Casimir bounds for Fe₈ as a sulfide-bridged cube

Sites 1, 2, 3, 5, 6, 7 are Fe³⁺ (s = 5/2); sites 4, 8 are Fe²⁺ (s = 2). H = Σ J Sᵢ·Sⱼ over 12 bonds (model values, cm⁻¹):
J = 400 on 1–2, 1–5, 2–3, 2–6, 3–7, 5–6, 6–7
J = 150 on 1–4, 3–4, 5–8, 7–8
J = 100 on 4–8
Bound E₀, the lowest of its 1,166,400 energies, by splitting H into solvable pieces.

Bounds, including those in the coupled state's steps, are rounded outwards (lower ones down, upper ones up). Gaps, the slack and its shares come from the printed numbers.

If H is a sum of pieces, E₀ is at least the sum of their lowest eigenvalues. S(A) sums the spins on the sites A, so S(A)² = Σ s(s+1) + 2Σ Sᵢ·Sⱼ. Two such spins of sizes a and b, coupled to c (written a ⊗ b → c), have S(A)·S(B) = [c(c+1) − a(a+1) − b(b+1)]/2. Images are under the 4 symmetries generated by (1 3)(5 7) and (1 5)(2 6)(3 7)(4 8).

Minimizing each bond, E₀ ≥ −7×400×(5/2)×(5/2 + 1) − 4×150×2×(5/2 + 1) − 100×2×(2 + 1) = −29300. That would need S₂·S(1,3,6) = −3×8.75 = −26.25, below its minimum −21.25.

A star is a site with some of its neighbours. A linear program shares the couplings among stars:
  150 S₁·S(2,4,5) ≥ −150×(5/2)×(7 + 1) = −3000; likewise S₃·S(2,4,7), S₅·S(1,6,8) and S₇·S(3,6,8)
  200 S₂·S(1,3,6) ≥ −200×(5/2)×(15/2 + 1) = −4250; likewise S₆·S(2,5,7)
  50 S₁·S(2,5) ≥ −50×(5/2)×(5 + 1) = −750; likewise S₃·S(2,7), S₅·S(1,6) and S₇·S(3,6)
  100 S₄·S₈ ≥ −100×2×(2 + 1) = −600
Pairs in several pieces get their full J: 200 + 150 + 50 = 400 on 1–2; 2×150 + 2×50 = 400 on 1–5; 2×200 = 400 on 2–6 (and pairs equivalent by symmetry). So E₀ ≥ −4×3000 − 2×4250 − 4×750 − 600 = −24100. Bicliques such as S(1,3)·S(2,4) gain nothing.

Any state's mean energy bounds E₀ from above. A collinear state with 2, 4, 5, 7 down satisfies every bond and gives −7×2500 − 4×750 − 400 = −20900. In a coupled state Sᵢ acts as gᵢS(A) (projection theorem), with g = 1 at first. Joining A to B adds the energy K times the product S(A)·S(B), where K = Σ J gᵢgⱼ over the bonds between them:
  Align S(1,6,8) to 7: g = 2/7 for s = 2 and 5/14 for s = 5/2.
  Align S(2,4,7) to 7: g = 2/7 for s = 2 and 5/14 for s = 5/2.
  S(2,4,7) with S₃, 7 ⊗ 5/2 → 9/2: product (24.75 − 56 − 8.75)/2 = −20, K = 2×400×(5/14) + 150×(2/7) = 2300/7, energy −46000/7; g scales by (56 − 20)/24.75 = 16/11 and −5/11.
  S(2,3,4,7) with S₅, 9/2 ⊗ 5/2 → 7: product (56 − 24.75 − 8.75)/2 = 11.25, K = 0, energy 0; g scales by (24.75 + 11.25)/56 = 9/14 and 5/14.
  S(1,6,8) with S(2,3,4,5,7), 7 ⊗ 7 → 0: product (0 − 56 − 56)/2 = −56, K > 296.726, energy < −16616.6.
So E₀ ≤ −46000/7 − 16616.6 < −23188, with S = 0.

method | certified E₀ | relative gap to −23521
12 bonds | ≥ −29300 | 25%
+ 32 stars | ≥ −24100 | 2.5%
+ 6 bicliques | ≥ −24100 | 2.5%
+ mixtures of S(A)², S(B)², S(A)·S(B) (<0.1 s) | ≥ −24100 | 2.5%
SDP, ⟨O†O⟩ ≥ 0 for O linear in the spins (11 moments, <0.1 s) | ≥ −29448 | 25%
SDP, O quadratic (135 moments, <0.1 s) | ≥ −23543 | 0.094%
collinear | ≤ −20900 | 11%
coupled | ≤ −23188 | 1.4%
matrix-product state (80 multiplets kept, S = 0, 0.7 s) | ≤ −23521 | 0

Uncertified ⟨Sᵢ·Sⱼ⟩, averaged over images, in the matrix-product state (coupled state in brackets): −7.01 (−6.91) on 1–2, −5.44 (−5.53) on 1–4, −7.25 (−7.14) on 1–5, −6.90 (−6.68) on 2–6, −4.78 (−4.27) on 4–8. The last split's slack, −23521 + 24100 = 579, divides among its pieces by how far their means in that state (from unrounded correlations) exceed their minima:
piece | mean | minimum | share with images
150 S₁·S(2,4,5) | −2955 | −3000 | 31%
50 S₁·S(2,5) | −713 | −750 | 26%
200 S₂·S(1,3,6) | −4185 | −4250 | 22%
100 S₄·S₈ | −478 | −600 | 21%